24 free fermions in a floor plan of twelve rectangles

· · · A B ·
· · · C D E
· · · F G ·
H I J K L ·

The lettered columns are 1, 1, 1, 1, 2 and 1 wide, and the rows, from the top, 1, 2, 1 and 1 high. Spinless fermions fill the lowest 24 levels λₙ of the continuum −∇² in their union, which has hard walls. Bound each level and the total energy. Which level is sin πx sin πy?

Bounds are rounded outwards (lower ones down, upper ones up). Gaps and percentages come from the printed bounds.

With area 20, the Li–Yau bound on the sum is 2π×24²/20 ≥ 180.9. Cutting the region into rectangles, and freeing each side that isn't entirely wall, lowers every level. A rectangle's levels are π² times the sum of (half-waves/length)² along x and y:

piece | size | hard on | levels/π²
ABCD | 3×3 | left, top | (1/6)² + (1/6)² = 1/18; (1/6)² + (1/2)² = 5/18; (1/2)² + (1/6)² = 5/18; (1/2)² + (1/2)² = 1/2; (1/6)² + (5/6)² = 13/18; (5/6)² + (1/6)² = 13/18; (1/2)² + (5/6)² = 17/18; (5/6)² + (1/2)² = 17/18; (1/6)² + (7/6)² = 25/18; (5/6)² + (5/6)² = 25/18; (7/6)² + (1/6)² = 25/18; (1/2)² + (7/6)² = 29/18; (7/6)² + (1/2)² = 29/18; too high: (5/6)² + (7/6)² = 37/18
E | 1×2 | right, bottom, top | (1/2)² + (1/2)² = 1/2; (1/2)² + 1 = 5/4; too high: (1/2)² + (3/2)² = 5/2
FGKL | 3×2 | right, bottom | (1/6)² + (1/4)² = 13/144; (1/2)² + (1/4)² = 5/16; (1/6)² + (3/4)² = 85/144; (5/6)² + (1/4)² = 109/144; (1/2)² + (3/4)² = 13/16; (5/6)² + (3/4)² = 181/144; (7/6)² + (1/4)² = 205/144; (1/6)² + (5/4)² = 229/144; too high: (1/2)² + (5/4)² = 29/16
HIJ | 3×1 | left, bottom, top | (1/6)² + 1 = 37/36; (1/2)² + 1 = 5/4; too high: (5/6)² + 1 = 61/36

Hard partitions raise every level:

piece | size | levels/π²
ABCDFGKL | 3×5 | (1/3)² + (1/5)² = 34/225; (1/3)² + (2/5)² = 61/225; (1/3)² + (3/5)² = 106/225; (2/3)² + (1/5)² = 109/225; (2/3)² + (2/5)² = 136/225; (1/3)² + (4/5)² = 169/225; (2/3)² + (3/5)² = 181/225; 1 + (1/5)² = 26/25; (2/3)² + (4/5)² = 244/225; (1/3)² + 1 = 10/9; 1 + (2/5)² = 29/25; 1 + (3/5)² = 34/25; (2/3)² + 1 = 13/9; (1/3)² + (6/5)² = 349/225; 1 + (4/5)² = 41/25; (4/3)² + (1/5)² = 409/225; (2/3)² + (6/5)² = 424/225; (4/3)² + (2/5)² = 436/225; 1 + 1 = 2; too high: (1/3)² + (7/5)² = 466/225
E | 1×2 | 1 + (1/2)² = 5/4; 1 + 1 = 2; too high: 1 + (3/2)² = 13/4
HIJ | 3×1 | (1/3)² + 1 = 10/9; (2/3)² + 1 = 13/9; 1 + 1 = 2; too high: (4/3)² + 1 = 25/9

Crouzeix–Raviart levels μₙ on triangles of diameter at most h give 1/λₙ ≤ 1/μₙ + (0.1893h)² (Liu). This proves λ₂₈ ≥ 22.6, which lets the Lehmann–Goerisch method turn 27 piecewise polynomial Ritz functions into lower bounds. Level by level, there are four lower bounds and two upper ones:

n | ≥ cut | ≥ enclosing 7×5 box | ≥ Liu | ≥ Lehmann | ≤ Ritz | ≤ partitioned
1 | 0.54 | 0.59 | 1.30 | 1.3101 | 1.3102 | 1.50
2 | 0.89 | 1.20 | 2.55 | 2.5629 | 2.5630 | 2.68
3 | 2.74 | 1.78 | 3.67 | 3.7078 | 3.7079 | 4.65
4 | 2.74 | 2.20 | 4.55 | 4.5841 | 4.5842 | 4.79
5 | 3.08 | 2.38 | 5.43 | 5.4759 | 5.4760 | 5.97
6 | 4.93 | 3.39 | 6.56 | 6.6180 | 6.6181 | 7.42
7 | 4.93 | 3.61 | 7.34 | 7.4034 | 7.4035 | 7.94
8 | 5.82 | 3.75 | 7.54 | 7.6287 | 7.6288 | 10.27
9 | 7.12 | 4.35 | 9.62 | 9.7500 | 9.7502 | 10.71
10 | 7.12 | 4.80 | 10.48 | 10.6212 | 10.6214 | 10.97
11 | 7.47 | 5.36 | 10.60 | 10.7181 | 10.7183 | 10.97
12 | 8.01 | 5.43 | 10.68 | 10.8038 | 10.8040 | 11.45
13 | 9.32 | 6.51 | 11.00 | 11.1526 | 11.1528 | 12.34
14 | 9.32 | 6.61 | 11.47 | 11.6387 | 11.6389 | 13.43
15 | 10.14 | 6.77 | 13.21 | 13.4045 | 13.4047 | 14.26
16 | 12.33 | 7.12 | 13.69 | 13.8690 | 13.8695 | 14.26
17 | 12.33 | 7.64 | 14.87 | 15.1188 | 15.1193 | 15.31
18 | 12.40 | 8.12 | 14.99 | 15.2333 | 15.2338 | 16.19
19 | 13.70 | 8.58 | 15.16 | 15.4236 | 15.4242 | 17.95
20 | 13.70 | 8.83 | 16.32 | 16.6261 | 16.6270 | 18.60
21 | 13.70 | 9.53 | 16.98 | 17.3062 | 17.3078 | 19.13
22 | 14.05 | 10.07 | 18.02 | 18.3681 | 18.3707 | 19.74
23 | 15.69 | 10.26 | 18.65 | 19.0329 | 19.0367 | 19.74
24 | 15.90 | 10.67 | 19.35 | 19.7353 | 19.7399 | 19.74

Below, bracketing sums the cut and partitioned columns, and the finer Liu row and the last row sum theirs. The other rows are separate runs. Rows with a polynomial degree use Lehmann–Goerisch and Ritz, on meshes that are plain or graded towards the re-entrant corners. Liu's totals are compared with the last upper bound.

method | size | total ≥ | total ≤ | gap/upper | time
bracketing | 4 and 3 pieces | 207 | 291 | 29% | –
Liu, h = 0.56 | 396 edges | 217.2 | – | 19% | 90 ms
Liu, h = 0.14 | 6624 edges | 264.0 | – | 1.5% | 1.0 s
degree 2 | 117 functions | no bound, as Ritz value 27 is 25.90 | 292.4 | – | 10 ms
degree 3 | 280 functions | 258 | 271 | 4.8% | 30 ms
degree 3, graded | 586 functions | 262.5 | 269.5 | 2.6% | 80 ms
degree 5, graded | 2556 functions | 268.093 | 268.111 | 0.0067% | 0.3 s

The function sin πx sin πy vanishes on every grid line, so 2π² = 19.739… is an exact level. Only the enclosure of λ₂₄ contains it, and λ₂₅ ≥ 20.3636, so it is that level, and simple. It has 20 nodal domains, where Courant's theorem allows 24.